A ladder of bounds on the lowest ¹A₁g, ³Eu and ¹Eu levels of two electrons on four charges 1/2 (square, R = 3 bohr)

Two electrons move in the continuum around fixed point charges: X(1), X(2), X(3) and X(4) go round a square of side R, where R = 3. In atomic units Ĥ = h₁ + h₂ + 1/r₁₂, with h = −∇²/2 − (1/2)/r_X(1) − (1/2)/r_X(2) − (1/2)/r_X(3) − (1/2)/r_X(4). Energies omit the Coulomb energy among the centres, 4·(1/4)/3 + 2·(1/4)/4.243 ≈ 0.451. The point group is D4h, with X(1) at (2.12, 0, 0), X(2) at (0, 2.12, 0), X(3) at (−2.12, 0, 0) and X(4) at (0, −2.12, 0). In each of the sectors ¹A₁g (totally symmetric), ³Eu (transforming like x) and ¹Eu, the levels are E₀ ≤ E₁ ≤ …, with each multiplet counted once. Enclose E₀.

Bounds are rounded outwards (lower ones and ρ down, upper ones up). Percentage gaps come from the printed numbers.

The simplest bound unites the centres. With the hydrogen-like g_A = −∇²/2 − 2/r_A, h = (1/4)g_X(1) + (1/4)g_X(2) + (1/4)g_X(3) + (1/4)g_X(4), so dropping the repulsion and filling each g's shells gives at least −4 for singlets (1s²) and −2.5 for triplets (1s 2s). The states of h below −0.099 are counted by the eigenvalues above 1 of its Birman–Schwinger kernel. Expanding that in 1540 Sturmians, with a bound on the rest, shows that eigenvalue number 30 is at most 0.952, so there are only 29: 5×a₁g + 5×eu + 4×a₂u + 2×b₁g + 2×b₂g + 2×eg + b₂u + b₁u. Gaussian orbitals |i⟩ approximate those, and 2×a₁g + b₁g + b₂g + eg + eu more allow for correlation. Bounds on their residuals prove h ≥ Σ eᵢ|i⟩⟨i| − 0.099(1 − P), where P projects on all 37. These are the main ones used below, with their radius about the centre of charge and their e:

orbital | √⟨r²⟩ | e
1a₁g | 2.49 | −0.6554
1eu | 3.34 | −0.4482
2a₁g | 5.86 | −0.2708
3a₁g | 6.1 | −0.2057
2eu | 7.6 | −0.2003
3eu | 9.0 | −0.1304
4eu | 9.7 | −0.1227

¹A₁g has 7·8/2 (a₁g⊗a₁g) + 6·7/2 (eu⊗eu) + 4·5/2 (a₂u⊗a₂u) + 3·4/2 (b₁g⊗b₁g) + 3·4/2 (b₂g⊗b₂g) + 3·4/2 (eg⊗eg) + 1·2/2 (b₂u⊗b₂u) + 1·2/2 (b₁u⊗b₁u) = 79 configurations. ³Eu has 7·6 (a₁g⊗eu) + 6·3 (eu⊗b₁g) + 6·3 (eu⊗b₂g) + 4·3 (a₂u⊗eg) + 3·1 (eg⊗b₂u) + 3·1 (eg⊗b₁u) = 96 configurations. ¹Eu has 7·6 (a₁g⊗eu) + 6·3 (eu⊗b₁g) + 6·3 (eu⊗b₂g) + 4·3 (a₂u⊗eg) + 3·1 (eg⊗b₂u) + 3·1 (eg⊗b₁u) = 96 configurations. Without repulsion a configuration has its bare energy, the sum of its e. A state with an electron outside P is only known to lie above −0.6554 − 0.099 = −0.7544, a ceiling on every bound from these orbitals. Bazley's projection restores part of the repulsion: by Cauchy–Schwarz, 1/r₁₂ is at least the operator that is (Q r₁₂ Q)⁻¹ on a set Q of configurations and 0 elsewhere, so that replacement lowers every level.

Alone in Q, a configuration is lifted by 1/⟨r₁₂⟩, which is less than its true ⟨1/r₁₂⟩, while the others stay at their bare energies. The lowest few are:

sector | configuration | bare | ⟨r₁₂⟩ | bare + 1/⟨r₁₂⟩ | ⟨1/r₁₂⟩
¹A₁g | (1a₁g)² | −0.6554 − 0.6554 = −1.3108 | 3.231 | −1.00 | 0.398
¹A₁g | 1a₁g 2a₁g | −0.6554 − 0.2708 = −0.9262 | 5.838 | −0.75 | 0.238
¹A₁g | (1eu)² | −0.4482 − 0.4482 = −0.8964 | 4.216 | −0.66 | 0.344
¹A₁g | 1a₁g 3a₁g | −0.6554 − 0.2057 = −0.8611 | 6.159 | −0.70 | 0.200
³Eu | 1a₁g 1eu | −0.6554 − 0.4482 = −1.1036 | 4.449 | −0.88 | 0.257
³Eu | 1a₁g 2eu | −0.6554 − 0.2003 = −0.8557 | 7.525 | −0.72 | 0.158
³Eu | 1a₁g 3eu | −0.6554 − 0.1304 = −0.7858 | 8.799 | −0.67 | 0.133
³Eu | 1a₁g 4eu | −0.6554 − 0.1227 = −0.7781 | 9.511 | −0.67 | 0.120
¹Eu | 1a₁g 1eu | −0.6554 − 0.4482 = −1.1036 | 3.226 | −0.79 | 0.408
¹Eu | 1a₁g 2eu | −0.6554 − 0.2003 = −0.8557 | 7.482 | −0.72 | 0.177
¹Eu | 1a₁g 3eu | −0.6554 − 0.1304 = −0.7858 | 8.795 | −0.67 | 0.134
¹Eu | 1a₁g 4eu | −0.6554 − 0.1227 = −0.7781 | 9.509 | −0.67 | 0.121

With Q made of all configurations of the lowest orbitals (27 s in all), each sector's first two levels are bounded as follows:

orbitals | size of Q in ¹A₁g | E₀ ≥ | E₁ ≥ | size of Q in ³Eu | E₀ ≥ | E₁ ≥ | size of Q in ¹Eu | E₀ ≥ | E₁ ≥
1 | 1 | −1.0014 | −0.9262 | 0 | −1.1036 | −0.8557 | 0 | −1.1036 | −0.8557
3 | 2 | −0.9963 | −0.9262 | 1 | −0.8789 | −0.8557 | 1 | −0.8557 | −0.7936
4 | 3 | −0.9951 | −0.9262 | 1 | −0.8789 | −0.8557 | 1 | −0.8557 | −0.7936
5 | 5 | −0.9922 | −0.8611 | 2 | −0.8762 | −0.8557 | 2 | −0.8557 | −0.7935
7 | 7 | −0.9920 | −0.8611 | 4 | −0.8746 | −0.8557 | 4 | −0.8557 | −0.7901
12 | 13 | −0.9913 | −0.8011 | 11 | −0.8735 | −0.7858 | 11 | −0.7960 | −0.7858
17 | 24 | −0.9902 | −0.7740 | 23 | −0.8728 | −0.7781 | 23 | −0.7957 | −0.7781
29 | 51 | −0.9898 | ceiling | 57 | −0.8723 | ceiling | 57 | −0.7952 | ceiling
32 | 63 | −0.9868 | ceiling | 72 | −0.8706 | ceiling | 72 | −0.7942 | ceiling
37 | 79 | −0.9856 | ceiling | 96 | −0.8690 | ceiling | 96 | −0.7924 | ceiling

For a normalized ψ of K symmetrized correlated Gaussians, λ = ⟨Ĥ⟩ is an upper bound and r = (Ĥ − λ)ψ is the residual. If λ < ρ ≤ E₁, then (Ĥ − E₀)(Ĥ − ρ) ≥ 0, which gives Temple's E₀ ≥ λ − ‖r‖²/(ρ − λ). Even with half its kinetic energy, h is certified to stay above −0.81. So with T the electrons' kinetic energy and any s > 0, Ĥ + c ≥ (T + s)/2 for c = 1.62 + s/2. Dividing the product by Ĥ + c discounts the residual's short wavelengths, and gives the weighted bound E₀ ≥ λ − μ(ρ + c)/(ρ − λ) for a certified μ ≥ 2⟨r|(T + s)⁻¹|r⟩. Both norms are rounded up far enough to cover the rounding of λ.

¹A₁g has ρ = −0.755, s = 0.5 and c = 1.87:

K | λ | ‖r‖² | μ | Temple's bound | weighted bound | seconds
2 | −0.968 | 0.0802 | 0.0289 | −1.345 | −1.120 | 0.1
4 | −0.9776 | 0.0413 | 0.00542 | −1.164 | −1.0048 | 0.3
8 | −0.97947 | 0.0280 | 0.00145 | −1.105 | −0.98668 | 0.6
16 | −0.97998 | 0.00991 | 0.000204 | −1.0241 | −0.98100 | 1.5
32 | −0.980055 | 0.00401 | 2.97×10⁻⁵ | −0.9979 | −0.980203 | 4.7
64 | −0.9800661 | 0.00166 | 2.19×10⁻⁶ | −0.98745 | −0.9800770 | 17
128 | −0.98006688 | 0.000546 | 2.39×10⁻⁷ | −0.98250 | −0.98006807 | 73

In the last row ρ − λ = 0.22506688, so the weighted bound subtracts 2.39×10⁻⁷·1.115/0.22506688 ≤ 0.00000119.

³Eu has ρ = −0.755, s = 0.5 and c = 1.87:

K | λ | ‖r‖² | μ | Temple's bound | weighted bound | seconds
4 | −0.8620 | 0.0441 | 0.00923 | −1.275 | −0.9582 | 0.2
8 | −0.8648 | 0.0321 | 0.00397 | −1.158 | −0.9052 | 0.5
16 | −0.86648 | 0.0199 | 0.000773 | −1.045 | −0.87422 | 1.1
32 | −0.86676 | 0.00972 | 0.000134 | −0.9538 | −0.86810 | 2.7
64 | −0.866810 | 0.00345 | 1.43×10⁻⁵ | −0.8977 | −0.866953 | 8.4
128 | −0.8668146 | 0.00131 | 1.99×10⁻⁶ | −0.8786 | −0.8668345 | 32
256 | −0.86681531 | 0.000651 | 2.45×10⁻⁷ | −0.87264 | −0.86681776 | 140

In the last row ρ − λ = 0.11181531, so the weighted bound subtracts 2.45×10⁻⁷·1.115/0.11181531 ≤ 0.00000245.

¹Eu has ρ = −0.755, s = 0.5 and c = 1.87:

K | λ | ‖r‖² | μ | Temple's bound | weighted bound | seconds
2 | −0.763 | 0.0698 | 0.0447 | −9.49 | −6.994 | 0.2
4 | −0.774 | 0.0521 | 0.0213 | −3.52 | −2.024 | 0.3
8 | −0.7841 | 0.0367 | 0.00663 | −2.05 | −1.0382 | 0.8
16 | −0.7867 | 0.0193 | 0.00163 | −1.396 | −0.8441 | 1.8
32 | −0.78742 | 0.0103 | 0.000277 | −1.106 | −0.79695 | 4.5
64 | −0.78752 | 0.00426 | 3.84×10⁻⁵ | −0.919 | −0.78884 | 13
128 | −0.787542 | 0.00170 | 5.74×10⁻⁶ | −0.8398 | −0.787739 | 36

In the last row ρ − λ = 0.032542, so the weighted bound subtracts 5.74×10⁻⁶·1.115/0.032542 ≤ 0.000197.

Here are the lower bounds together. In brackets is each one's gap to the best upper bound, relative to the ionization energy (the ion's ground energy, from a separate trial function, less this level's upper bound: −0.655 + 0.980 = 0.325 for ¹A₁g, −0.655 + 0.866 = 0.211 for ³Eu, −0.655 + 0.787 = 0.132 for ¹Eu).

method | ¹A₁g | ³Eu | ¹Eu
united centres | −4 (929%) | −2.5 (774%) | −4 (2434%)
bare | −1.3108 (102%) | −1.1036 (112%) | −1.1036 (239%)
Bazley, one configuration | −1.0014 (6.6%) | −0.8789 (5.7%) | −0.8557 (52%)
Bazley, 37 orbitals | −0.9856 (1.7%) | −0.8690 (1.0%) | −0.7924 (3.7%)
Temple | −0.98250 (0.75%) | −0.87264 (2.8%) | −0.8398 (40%)
weighted | −0.98006807 (0.00037%) | −0.86681776 (0.0012%) | −0.787739 (0.15%)
E₀ ∈ | [−0.98006807, −0.98006688] | [−0.86681776, −0.86681531] | [−0.787739, −0.787542]

³Eu − ¹A₁g is in [0.11324912, 0.11325276], and the first row whose bound on ³Eu proves that order is "Bazley, one configuration". ¹Eu − ¹A₁g is in [0.19232788, 0.19252607], and the first row whose bound on ¹Eu proves that order is "Bazley, one configuration". Adding at most 0.452 for the centres puts ¹A₁g below −0.528, at least 0.278 below separated centres with one 1s electron on a charge 1/2 and one 1s electron on another charge 1/2 (−1/8 − 1/8 = −0.25), which is not the only way to break up. Adding at most 0.452 for the centres puts ³Eu below −0.414, at least 0.164 below separated centres with one 1s electron on a charge 1/2 and one 1s electron on another charge 1/2. The lowest triplet is ³Eu, as the same methods give ³A₂u ≥ −0.7803, ³A₁g ≥ −0.7606 and at least −0.7544 in every other sector. The last trial functions have these means, which are not bounds (Σ runs over the electrons, and equivalent centres are averaged):

state | kinetic energy | r₁₂ | 1/r₁₂ | Σ1/r_X(1)
¹A₁g | 0.349 | 4.28 | 0.279 | 0.804
³Eu | 0.431 | 5.20 | 0.217 | 0.757
¹Eu | 0.351 | 5.41 | 0.232 | 0.685